Exactly solvable pieces for the SU(3) Heisenberg model on a bond-depleted simple cubic lattice, J = (1, 1, 1, 1)

SU(3) spins, each with three colours, sit on an infinite simple cubic lattice with 4/15 of its bonds removed. Its 3D cell has five sites (A, B1 to B4), and A(1,0,0) is A shifted by (1,0,0) cells. Each cell's eleven bonds form four symmetry classes:
class 1, J₁ = 1: A–A(1,0,0) (making chains)
class 2, J₂ = 1: B1–B2(0,1,0), B1–B3, B2–B4(0,−1,0), B3–B4 (making squares)
class 3, J₃ = 1: A–B1, A–B2, A–B3(0,0,−1), A–B4(0,−1,−1) (making four-arm stars)
class 4, J₄ = 1: B1–B4(0,0,−1), B2–B3 (making dimers)
H = Σ J Pᵢⱼ counts each bond once, and Pᵢⱼ swaps two sites' colours. Bound the ground-state energy per site, e.

Decimal bounds are rounded outwards (lower ones down, upper ones up). Gaps and percentages come from the printed numbers.

Let pₖ be the mean of ⟨P⟩ over class k. The classes have 1/5, 4/5, 4/5 and 2/5 bonds per site, so e = (1/5)p₁ + (4/5)p₂ + (4/5)p₃ + (2/5)p₄. An operator inequality on a small piece, averaged over its symmetry copies, constrains p₁, p₂, p₃ and p₄ in any state. Minimizing e under such constraints gives a lower bound. A piece's sites are numbered as listed. The sum C of all swaps within a set equals Σ (column − row) over the boxes of its Young diagram, which has at most three rows, and subsets' diagrams combine by the Littlewood–Richardson rule. Diagrams are given by row lengths, in the order of the C terms.

Single bonds allow −1 ≤ p₁, p₂, p₃, p₄ ≤ 1, so e ≥ −11/5, with the optimum p = (−1, −1, −1, −1).

Stars.
(a) On the four-arm star {B1, A, B3, B2(0,1,0), B4(0,0,−1)}, P₁₂+P₁₃+P₁₄+P₁₅ = C(1…5) − C(2…5) has minimum −2, at [2,2,1] [2,2] (C = −2, 0) and [3,1,1] [3,1] (C = 0, 2), and next −1, at [4,1] [4] (C = 5, 6). Its bonds 1–3, 1–4 (class 2), 1–2 (class 3) and 1–5 (class 4) give 2p₂ + p₃ + p₄ ≥ −2, which the last optimum's −4 violates.
(b) On the six-arm star {A, B1, B2, A(1,0,0), A(−1,0,0), B3(0,0,−1), B4(0,−1,−1)}, P₁₂+P₁₃+P₁₄+P₁₅+P₁₆+P₁₇ = C(1…7) − C(2…7) has minimum −2, at [3,3,1] [3,3] (C = 1, 3), [4,2,1] [4,2] (C = 3, 5) and [5,1,1] [5,1] (C = 7, 9), and next −1. Its bonds 1–4, 1–5 (class 1) and 1–2, 1–3, 1–6, 1–7 (class 3) give 2p₁ + 4p₃ ≥ −2, which the last optimum's −6 violates.
By (a) and (b), e = (2/5)(2p₂ + p₃ + p₄) + (1/10)(2p₁ + 4p₃) ≥ −4/5 − 1/5 = −1, now at p = (−1, −1/2, 0, −1).

Complete multipartite pieces.
(c) On the square {A, B3, B1, B2} (opposite corners first), P₁₃+P₁₄+P₂₃+P₂₄ = C(1…4) − C(3,4) − C(1,2) has minimum −2, at [2,1,1] [2] [1,1] (C = −2, 1, −1) and [2,2] [2] [2] (C = 0, 1, 1), up to swapping like groups of sites, and next 0, for example at [2,1,1] [1,1] [1,1] (C = −2, −1, −1). Its bonds 2–3 (class 2), 1–3, 1–4 (class 3) and 2–4 (class 4) give p₂ + 2p₃ + p₄ ≥ −2, which the last optimum's −3/2 satisfies.
They gain nothing, as p = (−1, −1/2, 0, −1) still satisfies both inequalities kept for these pieces. The other is 4p₂ ≥ −2, from equal weights on the square {B1, B4, B3, B2(0,1,0)} (opposite corners first).

Trial states give upper bounds.
A group of n sites, antisymmetrized in n colours, has P = −1 inside. Between groups of n and m sites with s colours in common, ⟨P⟩ = s/(nm).
Colour {A, B2(0,0,−1), B4(0,−1,−1)} with 1,2,3, {B1, B2, B3} with 1,2,3, {A(0,0,1), B1(0,0,1), B3(0,0,1)} with 1,2,3, {B2(0,0,1), B3(0,−1,1), B4(0,−1,1)} with 1,2,3 and {B4(0,0,1), A(0,0,2), B1(0,0,2)} with 1,2,3, and repeat by (1,0,0), (0,2,−1) and (0,1,1). Then p₁ = 1/3, p₂ = (5 × (−1) + 7 × 1/3)/12 = −2/9, p₃ = (3 × (−1) + 9 × 1/3)/12 = 0 and p₄ = (2 × (−1) + 4 × 1/3)/6 = −1/9, so e ≤ −7/45 < −0.1555.
Random colours have e = 11/15, and the trial state gains 8/9 on that.

Each row keeps the pieces above it, except in the last column. Gaps run from the exact fractions above to the −7/45 of the trial state, relative to that gain.
pieces added | inequalities kept for these pieces (the strongest for each left side) | e ≥ | gap | e ≥ from these and single bonds
single bonds | 8 | −2.2000 | 230% | −2.2000
stars | 14 | −1.0000 | 95% | −1.0000
complete multipartite pieces | 2 | −1.0000 | 95% | −1.2000
The last column also rests on:
  for complete multipartite pieces, e = (1/5)p₁ + (2/5)(p₂ + 2p₃ + p₄) + (1/10)(4p₂) ≥ −1/5 − 4/5 − 1/5 = −6/5
Of the inequalities kept in all rows together, twelve aren't printed above, as no bound in the table needs them.

So −1.0000 ≤ e ≤ −0.1555. The trial state leaves slack 13/9 in (a) and 8/3 in (b). Multiplied by 2/5 and 1/10, that is 68% and 32% of the gap of 38/45.

Varying J₂ alone also uses:
  4p₃ ≥ −2, from equal weights on the four-arm star {A, B1, B2, B3(0,0,−1), B4(0,−1,−1)}
  4p₂ ≥ −2, as above
The bound is then a broken line:
J₂ | optimal p | e ≥
0 to 1/4 | (0, 0, −1/2, −1) | −4/5
1/4 to 1 | (−1/3, −1/3, −1/3, −1) | −11/15 − (4/15)J₂
1 to 2 | (−1, −1/2, 0, −1) | −3/5 − (2/5)J₂